Temple's inequality for the spin-1 XXZ model on an open chain of four sites

The bonds ⟨ij⟩ are 1–2, 2–3, 3–4. H = Σ J [SᵢˣSⱼˣ + SᵢʸSⱼʸ + Δ SᵢᶻSⱼᶻ], in the sector whose total Sᶻ is N below its maximum. Enclose the lowest eigenvalue E₀ for
  (a) N = 3; J = 2; Δ = 1/2
  (b) N = 3; J = 2; Δ = 1

Bounds on energies and overlaps are rounded outwards (lower ones down, upper ones up). Percentages come from the rounded numbers as printed.

(a) Turn sites 1 and 3 by π about z, which reverses the sign of the transverse terms (Marshall). Label each site by its number m of steps down from Sᶻ = 1, and write each coefficient as ψ times the root of the product of the binomial coefficients C(2, m). No off-diagonal element is positive, so by Perron–Frobenius some ground state is nonnegative and has every symmetry. Up to the site permutation (1 4)(2 3), the amplitudes (with their weights) are ψ₁ on 2100 (4), ψ₂ on 2010 (4), ψ₃ on 2001 (4), ψ₄ on 1200 (4), ψ₅ on 1110 (16), ψ₆ on 1101 (16), ψ₇ on 1020 (4), ψ₈ on 0210 (4). The weight w counts the configurations that share an amplitude, times that product. H is symmetric for the squared norm Σ wψ², and ⟨H⟩ = Σ wψ(Hψ)/Σ wψ². On the amplitudes, H acts as
  (Hψ)₁ = ψ₁ − 2ψ₂ − 2ψ₄
  (Hψ)₂ = −2ψ₁ − ψ₂ − 2ψ₃ − 4ψ₅
  (Hψ)₃ = −2ψ₂ − 4ψ₆
  (Hψ)₄ = −2ψ₁ − 4ψ₅
  (Hψ)₅ = −ψ₂ − ψ₄ − 2ψ₆ − ψ₇ − ψ₈
  (Hψ)₆ = −ψ₃ − 2ψ₅ − 2ψ₆ − ψ₇
  (Hψ)₇ = −4ψ₅ − 4ψ₆ − 2ψ₇ − 2ψ₈
  (Hψ)₈ = −4ψ₅ − 2ψ₇ − 3ψ₈

Delete row and column 5. What is left maps (1, 2, 3, 1, 2, 4, 3) to (−5, −10, −12, −2, −11, −22, −17), so none of its levels is below the smallest entry-by-entry ratio of the second vector to the first (Barta). By interlacing, the second level of these equations is at least β = −17/3. Then ⟨(H − E₀)(H − β)⟩ ≥ 0 gives E₀ ≥ ⟨H⟩ − σ²/(β − ⟨H⟩), for a state of variance σ² with ⟨H⟩ < β (Temple), while E₀ ≤ ⟨H⟩.

ψ = (1, 2, 1, 1, 2, 2, 4, 4) has Hψ = (−5, −14, −12, −10, −15, −13, −32, −28), and
  ⟨ψ|ψ⟩ = 4 + 16 + 4 + 4 + 64 + 64 + 64 + 64 = 284
  ⟨ψ|Hψ⟩ = −20 − 112 − 48 − 40 − 480 − 416 − 512 − 448 = −2076
  ⟨Hψ|Hψ⟩ = 100 + 784 + 576 + 400 + 3600 + 2704 + 4096 + 3136 = 15396
So ⟨H⟩ = −2076/284 = −519/71 ≤ −7.3098 and σ² = 15396/284 − (2076/284)² ≈ 0.7772. In terms of the three sums, Temple's bound is (β⟨ψ|Hψ⟩ − ⟨Hψ|Hψ⟩)/(β⟨ψ|ψ⟩ − ⟨ψ|Hψ⟩), so E₀ ≥ [−(17/3)·(−2076) − 15396]/[−(17/3)·284 + 2076] = −1362/175 ≥ −7.7829.

ψ = (3, 7, 5, 5, 7, 6, 15, 13) has Hψ = (−21, −51, −38, −34, −52, −46, −108, −97), and
  ⟨ψ|ψ⟩ = 36 + 196 + 100 + 100 + 784 + 576 + 900 + 676 = 3368
  ⟨ψ|Hψ⟩ = −252 − 1428 − 760 − 680 − 5824 − 4416 − 6480 − 5044 = −24884
  ⟨Hψ|Hψ⟩ = 1764 + 10404 + 5776 + 4624 + 43264 + 33856 + 46656 + 37636 = 183980
So ⟨H⟩ = −24884/3368 = −6221/842 ≤ −7.3883 and σ² = 183980/3368 − (24884/3368)² ≈ 0.0380. Then E₀ ≥ [−(17/3)·(−24884) − 183980]/[−(17/3)·3368 + 24884] ≥ −7.4105. This state's squared overlap with the ground state is at least (β − ⟨H⟩)/(β − E₀) (Eckart), and so by the lower bound at least 0.987.

Hence −7.4105 ≤ E₀ ≤ −7.3883, a gap of 0.41% of the trial energy's depth below the best unsymmetrized configuration (at −2). Numerically (uncertified) E₀ ≈ −7.3943, so the lower bound has 73% of the slack.

(b) Now
  (Hψ)₁ = 2ψ₁ − 2ψ₂ − 2ψ₄
  (Hψ)₂ = −2ψ₁ − 2ψ₂ − 2ψ₃ − 4ψ₅
  (Hψ)₃ = −2ψ₂ − 4ψ₆
  (Hψ)₄ = −2ψ₁ − 4ψ₅
  (Hψ)₅ = −ψ₂ − ψ₄ − 2ψ₆ − ψ₇ − ψ₈
  (Hψ)₆ = −ψ₃ − 2ψ₅ − 2ψ₆ − ψ₇
  (Hψ)₇ = −4ψ₅ − 4ψ₆ − 4ψ₇ − 2ψ₈
  (Hψ)₈ = −4ψ₅ − 2ψ₇ − 4ψ₈

Delete row and column 7. What is left maps (2, 5, 3, 3, 3, 2, 5) to (−12, −32, −18, −16, −17, −13, −32), so β = −13/2.

ψ = (0, 1, 1, 1, 1, 1, 3, 2) has Hψ = (−4, −8, −6, −4, −9, −8, −24, −18), and
  ⟨ψ|ψ⟩ = 4 + 4 + 4 + 16 + 16 + 36 + 16 = 96
  ⟨ψ|Hψ⟩ = −32 − 24 − 16 − 144 − 128 − 288 − 144 = −776
  ⟨Hψ|Hψ⟩ = 64 + 256 + 144 + 64 + 1296 + 1024 + 2304 + 1296 = 6448
So ⟨H⟩ = −776/96 = −97/12 ≤ −8.0833 and σ² = 6448/96 − (776/96)² ≈ 1.8264. Then E₀ ≥ [−(13/2)·(−776) − 6448]/[−(13/2)·96 + 776] = −351/38 ≥ −9.2369.

ψ = (2, 5, 4, 3, 6, 5, 16, 13) has Hψ = (−12, −46, −30, −28, −47, −42, −134, −108), and
  ⟨ψ|ψ⟩ = 16 + 100 + 64 + 36 + 576 + 400 + 1024 + 676 = 2892
  ⟨ψ|Hψ⟩ = −96 − 920 − 480 − 336 − 4512 − 3360 − 8576 − 5616 = −23896
  ⟨Hψ|Hψ⟩ = 576 + 8464 + 3600 + 3136 + 35344 + 28224 + 71824 + 46656 = 197824
So ⟨H⟩ = −23896/2892 = −5974/723 ≤ −8.2627 and σ² = 197824/2892 − (23896/2892)² ≈ 0.1301. Then E₀ ≥ [−(13/2)·(−23896) − 197824]/[−(13/2)·2892 + 23896] ≥ −8.3367. This state's squared overlap with the ground state is at least 0.959.

Hence −8.3367 ≤ E₀ ≤ −8.2627, a gap of 1.7% of the trial energy's depth below the best unsymmetrized configuration (at −4). Numerically E₀ ≈ −8.2732, so the lower bound has 86% of the slack.